Freezing one spin at a time: a lower bound for the Petersen graph in the Hubbard model

The 10 sites have one orbital each, and the 15 bonds are 1–2–3–4–5, 1–5, 1–6, 2–7, 3–8, 4–9, 5–10, 6–8, 6–9, 7–9, 7–10 and 8–10. The Hamiltonian is H = −t Σ hᵢⱼ + U Σ nᵢ↑nᵢ↓, where hᵢⱼ = Σσ (c†ᵢσ cⱼσ + h.c.) hops along a bond. Here t = 1 and U = 4, so energies are in units of t.

We bound E₀, the lowest energy of this finite lattice model with four electrons, from below using only 10×10 matrices.

Bounds are rounded outwards (lower ones down, upper ones up, after a tiny safety margin that can shift even round values), unless marked “about”. Percentages come from the printed numbers.

The one-electron levels are −3, −1 (five times) and 2 (four times), so four free electrons leave an open shell, with two in the five orbitals at −1. Minimizing the one-body part and the interaction separately gives about −8.00. From above, the best determinant found, with Sᶻ = 1, gives −7.035 and a Lanczos vector of spin 0 over 2025 determinants gives E₀ ≤ −7.350, a correlation energy of 0.315.

Every multiplet has a state with two electrons of each spin. Write H = H↑ + H↓, where H↑ has the up spins' one-body terms and half of the interaction. The down electrons don't move in H↑ (a Falicov–Kimball model), so its minimum is found by freezing them on two sites, raising those by 2, and filling the lowest two levels. H↓ has the same minimum. There are 45 patterns, in 2 symmetry classes, and all were bounded in interval arithmetic in <0.01 s. A bond is cut if just one of its ends holds a frozen electron.

frozen on | equivalent patterns | bonds cut | moving electrons there | energy ≥
{1, 2} | 15 | 4 | not unique | −3.7785
{1, 3} | 30 | 6 | not unique | −3.7466

With {1, 2} frozen, the filled levels are −2.778 and −1, and the next is −1.000. No pattern cuts fewer than its four bonds. Before rounding, the filled levels add up to the table's first energy, so E₀ ≥ 2×(−3.7785) = −7.5570. That closes 68% of the distance from −8.00 to the upper bound and leaves 66% of the correlation energy. A term Σ wᵢ(nᵢ↑ − nᵢ↓) can be moved from one half to the other, but all sites are equivalent and the bound is concave in w, so that gains nothing. For other U and electron numbers N the same steps give:

U | N | a lowest pattern at w = 0 | bonds cut | E₀ ≥ | E₀ ≤ (determinant)
−4 | 4 | {1, 3} | 6 | −12.486 | −11.076
0.5 | 4 | {1, 2} | 4 | −7.909 | −7.853
2 | 4 | {1, 2} | 4 | −7.712 | −7.452
8 | 4 | {1, 2} | 4 | −7.404 | −6.596
16 | 4 | {1, 2} | 4 | −7.286 | −6.285
4 | 2 | {1} | 3 | −5.765 | −5.599
4 | 6 | {1, 2, 3} | 5 | −9.321 | −8.246
4 | 8 | {1, 2, 3, 4} | 6 | −9.697 | −7.619
4 | 10 | {1, 3, 4, 6, 7} | 11 | −7.912 | −5.762